Order of two Bloch levels at k = (1/2, 1/2, 1/2) in a body-centred tetragonal lattice with space group I4/m

A particle in the infinite continuum has H = −∇² + V, with

V = C₁ − C₂ + 0.6 C₃
C₁ = cos x cos y
C₂ = cos x cos z + cos y cos z
C₃ = cos(2x + y) cos z + cos(x − 2y) cos z

The coordinates are the phases bᵢ·r of the conventional cell's reciprocal basis, so ∇² = ∂x² + ∂y² + 1.5∂z², with energies in units of ħ²b₁²/2m. Reciprocal vectors G = (h, j, l) have integer entries with h + j + l even, and |G|² = h² + j² + 1.5l².

At Bloch vectors ±k, with k = (1/2, 1/2, 1/2), sector A is even under (x, y, z) → (−y, x, z), and odd under (x, y, −z). Sector B is even under (y, −x, −z), and odd under (−x, −y, −z). Bound their lowest levels, E_A and E_B, and Δ = E_B − E_A.

Bounds are rounded outwards (lower ones down, upper ones up), and each term in a sum's upper bound is rounded up. Percentages, and bounds on Δ for this V, come from the printed numbers.

Term by term V ≥ −(1×1 + 1×2 + 0.6×2) = −4.2, and subdividing the cell proves V ≥ v = −2.03.

Sector A has symmetrized waves of kinetic energy 0.875, 2.875, 2.875, …, of which twelve are needed.

function | kinetic energy t | mean square
f₁ = cos(x/2) cos(y/2) sin(z/2) | 0.875 | 1/8
f₂ = cos(3x/2 + y/2) sin(z/2) + cos(x/2 − 3y/2) sin(z/2) | 2.875 | 1/2
f₃ = cos(3x/2 − y/2) sin(z/2) + cos(x/2 + 3y/2) sin(z/2) | 2.875 | 1/2
f₄ = cos(x/2) cos(y/2) sin(3z/2) | 3.875 | 1/8
f₅ = cos(3x/2) cos(3y/2) sin(z/2) | 4.875 | 1/8
f₆ = cos(3x/2 + y/2) sin(3z/2) + cos(x/2 − 3y/2) sin(3z/2) | 5.875 | 1/2
f₇ = cos(3x/2 − y/2) sin(3z/2) + cos(x/2 + 3y/2) sin(3z/2) | 5.875 | 1/2
f₈ = cos(5x/2 + y/2) sin(z/2) + cos(x/2 − 5y/2) sin(z/2) | 6.875 | 1/2
f₉ = cos(3x/2) cos(3y/2) sin(3z/2) | 7.875 | 1/8
f₁₀ = cos(5x/2 + 3y/2) sin(z/2) + cos(3x/2 − 5y/2) sin(z/2) | 8.875 | 1/2
f₁₁ = cos(5x/2 + y/2) sin(3z/2) + cos(x/2 − 5y/2) sin(3z/2) | 9.875 | 1/2
f₁₂ = cos(5x/2 + 3y/2) sin(3z/2) + cos(3x/2 − 5y/2) sin(3z/2) | 11.875 | 1/2

C₁f₁ = (1/4) f₁ + (1/8) f₂ + (1/8) f₃ + (1/4) f₅
C₂f₁ = −(1/2) f₁ − (1/8) f₂ − (1/8) f₃ + (1/2) f₄ + (1/8) f₆ + (1/8) f₇
C₃f₁ = −(1/8) f₂ − (1/4) f₅ + (1/8) f₆ − (1/8) f₈ + (1/4) f₉ − (1/8) f₁₀ + (1/8) f₁₁ + (1/8) f₁₂
Vf₁ = 0.75 f₁ + 0.175 f₂ + 0.25 f₃ − 0.5 f₄ + 0.1 f₅ − 0.05 f₆ − 0.125 f₇ − 0.075 f₈ + 0.15 f₉ − 0.075 f₁₀ + 0.075 f₁₁ + 0.075 f₁₂

So f₁ has energy θ = 0.875 + 0.75 = 1.625, and squared couplings (after normalization) w₂ = 0.175²×4 = 0.1225, w₃ = 0.25²×4 = 0.25, w₄ = 0.5² = 0.25, w₅ = 0.1² = 0.01, w₆ = 0.05²×4 = 0.01, w₇ = 0.125²×4 = 0.0625, w₈ = 0.075²×4 = 0.0225, w₉ = 0.15² = 0.0225, w₁₀ = 0.075²×4 = 0.0225, w₁₁ = 0.075²×4 = 0.0225 and w₁₂ = 0.075²×4 = 0.0225. W = V − v is nonnegative with mean 2.78 in f₁, so Cauchy–Schwarz gives W ≥ |Wf₁⟩⟨Wf₁|/⟨f₁, Wf₁⟩ (Aronszajn). This rank-one term lifts the lowest level of −∇² + v from −1.155 to at least E, for any E between that and the next level, 0.845, at which Σ w/(t + v − E) ≤ 2.78²/(E + 1.155) − 2.78. At E = 0.58 the left side is 0.3725/0.265 + 0.25/1.265 + 0.01/2.265 + 0.0725/3.265 + 0.0225/4.265 + 0.0225/5.265 + 0.0225/6.265 + 0.0225/7.265 + 0.0225/9.265 ≤ 1.406 + 0.198 + 0.005 + 0.023 + 0.006 + 0.005 + 0.004 + 0.004 + 0.003 = 1.654 and the right is at least 1.674, so E_A ≥ 0.58. V averages −0.3 in f₃, so f₁ + u f₃ has energy (1.625 + 2 u + 10.3 u²)/(1 + 4 u²), and u = −0.21 gives E_A ≤ 1.42.

Sector B starts at t = 0.875, 2.875, 2.875, …, of which twelve are needed.

function | t | mean square
g₁ = sin(x/2) sin(y/2) sin(z/2) | 0.875 | 1/8
g₂ = cos(3x/2 + y/2) sin(z/2) − cos(x/2 − 3y/2) sin(z/2) | 2.875 | 1/2
g₃ = cos(3x/2 − y/2) sin(z/2) − cos(x/2 + 3y/2) sin(z/2) | 2.875 | 1/2
g₄ = sin(x/2) sin(y/2) sin(3z/2) | 3.875 | 1/8
g₅ = sin(3x/2) sin(3y/2) sin(z/2) | 4.875 | 1/8
g₆ = cos(3x/2 + y/2) sin(3z/2) − cos(x/2 − 3y/2) sin(3z/2) | 5.875 | 1/2
g₇ = cos(3x/2 − y/2) sin(3z/2) − cos(x/2 + 3y/2) sin(3z/2) | 5.875 | 1/2
g₈ = cos(5x/2 + y/2) sin(z/2) − cos(x/2 − 5y/2) sin(z/2) | 6.875 | 1/2
g₉ = sin(3x/2) sin(3y/2) sin(3z/2) | 7.875 | 1/8
g₁₀ = cos(5x/2 + 3y/2) sin(z/2) − cos(3x/2 − 5y/2) sin(z/2) | 8.875 | 1/2
g₁₁ = cos(5x/2 + y/2) sin(3z/2) − cos(x/2 − 5y/2) sin(3z/2) | 9.875 | 1/2
g₁₂ = cos(5x/2 + 3y/2) sin(3z/2) − cos(3x/2 − 5y/2) sin(3z/2) | 11.875 | 1/2

C₁g₁ = (1/4) g₁ + (1/8) g₂ − (1/8) g₃ + (1/4) g₅
C₂g₁ = (1/2) g₁ + (1/8) g₂ − (1/8) g₃ − (1/2) g₄ − (1/8) g₆ + (1/8) g₇
C₃g₁ = (1/8) g₂ + (1/4) g₅ − (1/8) g₆ − (1/8) g₈ − (1/4) g₉ + (1/8) g₁₀ + (1/8) g₁₁ − (1/8) g₁₂
Vg₁ = −0.25 g₁ + 0.075 g₂ + 0.5 g₄ + 0.4 g₅ + 0.05 g₆ − 0.125 g₇ − 0.075 g₈ − 0.15 g₉ + 0.075 g₁₀ + 0.075 g₁₁ − 0.075 g₁₂

Here θ = 0.875 − 0.25 = 0.625, and w₂ = 0.075²×4 = 0.0225, w₄ = 0.5² = 0.25, w₅ = 0.4² = 0.16, w₆ = 0.05²×4 = 0.01, w₇ = 0.125²×4 = 0.0625, w₈ = 0.075²×4 = 0.0225, w₉ = 0.15² = 0.0225, w₁₀ = 0.075²×4 = 0.0225, w₁₁ = 0.075²×4 = 0.0225 and w₁₂ = 0.075²×4 = 0.0225. Now W has mean 1.78, and E = 0.35 lies between −1.155 and 0.845. The sum is 0.0225/0.495 + 0.25/1.495 + 0.16/2.495 + 0.0725/3.495 + 0.0225/4.495 + 0.0225/5.495 + 0.0225/6.495 + 0.0225/7.495 + 0.0225/9.495 ≤ 0.046 + 0.168 + 0.065 + 0.021 + 0.006 + 0.005 + 0.004 + 0.004 + 0.003 = 0.322, against 1.78²/1.505 − 1.78 ≥ 0.325, so E_B ≥ 0.35. V averages 0.25 in g₄, so g₁ + u g₄ has energy (0.625 + u + 4.125 u²)/(1 + u²), and u = −0.14 gives E_B ≤ 0.56.

So far −1.07 ≤ Δ ≤ −0.02, which already puts B lower. Now let P project on a sector's n functions of least kinetic energy, listed above or not. Ritz's upper bound ignores the rest. Schur's lower bound keeps the couplings to them, but lowers V to −2.03 among them. Aronszajn's lowers W = V + 2.03 ≥ 0 to WP(PWP)⁻¹PW, and also bounds the second level, which Temple's inequality needs.

sector | n | Ritz (upper) | Schur | Aronszajn | Temple | (upper − best lower)/splitting | time
A | 1 | 1.63 | 0.45 | 0.58 | no bound | 128% | 3 ms
A | 3 | 1.40 | 1.11 | 1.14 | 0.40 | 32% | 5 ms
A | 7 | 1.331 | 1.280 | 1.283 | 1.028 | 5.9% | 5 ms
A | 19 | 1.2996 | 1.2972 | 1.2973 | 1.2696 | 0.28% | 6 ms
A | 46 | 1.297650 | 1.297631 | 1.297631 | 1.297161 | 0.0023% | 10 ms
A | 105 | 1.29763300 | 1.29763294 | 1.29763293 | 1.29763058 | 7.3×10⁻⁶% | 26 ms
B | 1 | 0.63 | 0.31 | 0.35 | −2.19 | 34% | 5 ms
B | 3 | 0.62 | 0.34 | 0.37 | 0.17 | 30% | 4 ms
B | 7 | 0.499 | 0.471 | 0.472 | 0.421 | 3.3% | 6 ms
B | 19 | 0.47788 | 0.47744 | 0.47745 | 0.47532 | 0.052% | 6 ms
B | 46 | 0.4775059 | 0.4774961 | 0.4774962 | 0.4774059 | 0.0012% | 11 ms

Hence −0.82013680 ≤ Δ ≤ −0.82012704, and B is lower. Among all the levels at this k (uncertified), E_A is band 4 and E_B is band 3.

First-order perturbation theory gives Δ = −1. Second order gives 1.625 − 0.3725/2 − 0.25/3 − 0.01/4 − 0.0725/5 − 0.0225/6 − 0.0225/7 − 0.0225/8 − 0.0225/9 − 0.0225/11 ≈ 1.324 for A, which is provably too high, by about 3.2% of |Δ|. For B it gives 0.625 − 0.0225/2 − 0.25/3 − 0.16/4 − 0.0725/5 − 0.0225/6 − 0.0225/7 − 0.0225/8 − 0.0225/9 − 0.0225/11 ≈ 0.462, which is provably too low, by about 1.9% of |Δ|.

With λV in place of V, the two unrounded second-order sums predict Δ ≈ −λ + 0.1375 λ².

λ | predicted | certified Δ
−1 | 1.14 | [1.07, 1.08]
0.25 | −0.241 | [−0.241, −0.240]
0.5 | −0.466 | [−0.460, −0.459]
1 | −0.863 | [−0.821, −0.820]
2 | −1.45 | [−1.06, −1.05]
4 | −1.80 | [−0.671, −0.670]